Bounds from closed walks for the Hubbard model on the square tube at n = 1

Spin-½ electrons move on an infinite one-dimensional lattice with sites A, B, C and D in each cell. Each cell's bonds, with the far end's cell offset in brackets, are of two types:
  α (legs): A–A(1), B–B(1), C–C(1), D–D(1), with t = 1
  β (rungs): A–B, A–D, B–C, C–D, with t = 2
Each site has four bonds.

  H = −Σ_bonds t T_ij + Σ_sites U d_i,

with T_ij = Σ_σ (c†_iσ c_jσ + h.c.), n_i = n_i↑ + n_i↓ and d_i = n_i↑ n_i↓. Here U = 4. There is n = 1 electron per site, and e is the ground-state energy per site. What do closed walks prove about e and ⟨d⟩?

Bounds are rounded outwards (lower ones down, upper ones up). Gaps come from the printed bounds, as does the percentage after “at least”, which is rounded down.

The Langer–Mattis bound. The lattice is bipartite, so averaging over particle–hole conjugation makes every ⟨n_iσ⟩ = ½. Then b_iσ = (2n_i,−σ − 1)c_iσ has {b, b†} = 1 and ⟨{c, b†}⟩ = 0, so c and b obey Pauli's principle as two orbitals would. Since d = (c†b + b†c)/4 + n_σ/2, H is quadratic in them apart from U/4 per site, and a level ε of the hopping matrix gives the block [[ε, 0.5], [0.5, 0]] for each spin. Filling the negative levels gives
  e ≥ 1 − avg √(ε² + 1),
where avg is the mean over that matrix's spectrum. The Fermi sea in a staggered magnetic field ±Δ has ⟨d_i⟩ = ¼ − m_i², m_i being its staggered shift of ⟨n_i↑⟩. With |U|m² ≥ 2Δm − Δ²/|U|,
  e ≤ 1 + Δ²/4 − avg √(ε² + Δ²).

At wave number k the levels solve ε⁴ + (8 cos k)ε³ − (4 − 12 cos 2k)ε² − (40 cos k − 8 cos 3k)ε − 26 − 24 cos 2k + 2 cos 4k = 0. Let w count the walks of j steps to each site, weighted by the product of their t. Then Σw², averaged over the start, is M_2j = avg ε^2j.
  From A (and likewise B, C and D), by j:
    1: 2 on B, D; 1 on A(−1), A(1). Σw² = 10.
    2: 10 on A; 8 on C; 4 on B(−1), D(−1), B(1), D(1); 1 on A(−2), A(2). Σw² = 230.
    3: 44 on B, D; 27 on A(−1), A(1); 24 on C(−1), C(1); 6 on B(−2), D(−2), B(2), D(2); 1 on A(−3), A(3). Σw² = 6628.
    4: 230 on A; 224 on C; 152 on B(−1), D(−1), B(1), D(1); 52 on A(−2), A(2); 48 on C(−2), C(2); 8 on B(−3), D(−3), B(3), D(3); 1 on A(−4), A(4). Σw² = 205766.
    5: 1212 on B, D; 890 on A(−1), A(1); 880 on C(−1), C(1); 360 on B(−2), D(−2), B(2), D(2); 85 on A(−3), A(3); 80 on C(−3), C(3); 10 on B(−4), D(−4), B(4), D(4); 1 on A(−5), A(5). Σw² = 6616940.
    6: 6628 on A; 6608 on C; 5112 on 4 sites; 2415 on A(−2), A(2); 2400 on C(−2), C(2); 700 on 4 sites; 126 on A(−4), A(4); 120 on C(−4), C(4); 12 on 4 sites; 1 on A(−6), A(6). Σw² = 217331804.
So M_2 = 10, M_4 = 230, M_6 = 6628, M_8 = 205766, M_10 = 6616940 and M_12 = 217331804.

In x = ε², the square root has negative even derivatives and positive odd ones. So Gauss's quadrature overestimates its mean, and Radau's, with an extra node at x = 0, underestimates it.
  One Gauss node, at M_2: e ≥ 1 − √(10 + 1) ≥ −2.3167.
  One Radau node, at M_4/M_2 = 23 with weight M_2²/M_4 = 10/23, and Δ = 1.4: 1 + 0.49 − (13/23) × 1.4 − (10/23)√(23 + 1.96) gives e ≤ −1.4734.
More nodes are zeros of the orthogonal polynomials P_(j+1) = εP_j − a_j P_(j−1), with a_j = 10, 13, 669/65, 95083/14495, ≈11.270, ≈8.0830. Numbers marked ≈ are rounded from exact fractions, which the later steps use. An equation with ≈ has rounded coefficients, and the nodes solve the exact one. Each sum is of weight × square root, and its bound is certified from unrounded values.
  Gauss, to M_6: 65x² − 2164x + 6690 = 0 at 3.44875 and 29.84355; 0.75180 × 2.10921 + 0.24820 × 5.55370 ≈ 2.96413, so e ≥ −1.9642.
  Radau, to M_8, Δ = 1.08: 1115x² − 44435x + 282983 = 0 at 7.95732 and 31.89469; 0.33600 × 1.08000 + 0.46697 × 3.02055 + 0.19703 × 5.74988 ≈ 2.90629, so e ≤ −1.6146.
  Gauss, to M_10: x³ − 51.122x² + 628.99x − 1159.9 ≈ 0 at 2.23095, 15.63289 and 33.25780; 0.62770 × 1.79748 + 0.21460 × 4.07834 + 0.15770 × 5.85302 ≈ 2.92651, so e ≥ −1.9266.
  Radau, to M_12, Δ = 0.93: x³ − 59.205x² + 951.11x − 3211.3 ≈ 0 at 4.58228, 20.59674 and 34.02560; 0.21464 × 0.93000 + 0.49663 × 2.33392 + 0.15638 × 4.63267 + 0.13235 × 5.90682 ≈ 2.86493, so e ≤ −1.6487.
Walks of 16 steps give −1.9157 ≤ e ≤ −1.6574, and of 24 steps give −1.9098 ≤ e ≤ −1.6618, and of 32 steps give −1.9091 ≤ e ≤ −1.6628, in <0.1 s. By Radau's rule the lower formula is at most −1.9087.

Anderson's bound instead spreads one cell of H − μN over equivalent terms of an operator h on the sites A0 A1 B1 C1 D1 A2, numbered from 1, and takes its lowest level over all particle numbers. Sites are named by position, so B1 is site B of cell 1. The best weights, at μ = 2, round to
  h = −4(T_12 + T_26)/2 − 6.04(T_23 + T_25)/2 − 1.96(T_34 + T_45)/2 + 13.05 d_2 + 0.74(d_3 + d_5)/2 + 2.21 d_4 − 6.53 n_2 − 0.37(n_3 + n_5)/2 − 1.1 n_4.
With 0, 1, 2, … electrons the lowest levels are about 0.00, −9.41, −14.49, −15.88, −16.57, −16.666, −16.666, −16.666, −16.57, −15.88, −14.48, −9.40, 0.00. The proved minimum gives e ≥ [−16.6659 + 2 × 4]/4 ≥ −2.1665.
Below, U varies, and the best bounds' gap is relative to |upper bound|.
U | Langer–Mattis | cluster | upper bound | gap
1 | −2.4157 | −2.7608 | −2.3731 | 1.8%
2 | −2.2211 | −2.5429 | −2.1275 | 4.4%
4 | −1.9091 | −2.1665 | −1.6628 | 15%
8 | −1.4772 | −1.5858 | −1.0689 | 38%
16 | −0.9939 | −0.9202 | −0.5961 | 54%
The cluster is better at U = 16. At large U the two formulas tend to −20/|U| and −10/|U|.

At U = 4, a matrix-product state of bond dimension 100 improves the upper bound to −1.7538, so at least 36% of the gap between the two 32-step bounds lies on the upper side. Thus −1.9091 ≤ e ≤ −1.7538. The lower bound comes from walks of 32 steps, by a separate certificate that is not shown. Since e is concave in U with slope ⟨d⟩, the chord to U = 16 gives ⟨d⟩ ≥ (−0.9202 + 1.7538)/12 ≥ 0.069, and that to U = 1 gives ⟨d⟩ ≤ (−1.7538 + 2.4157)/3 ≤ 0.221. Uncertified, the lower formula's slope is 0.136, and the best trial state has 0.177.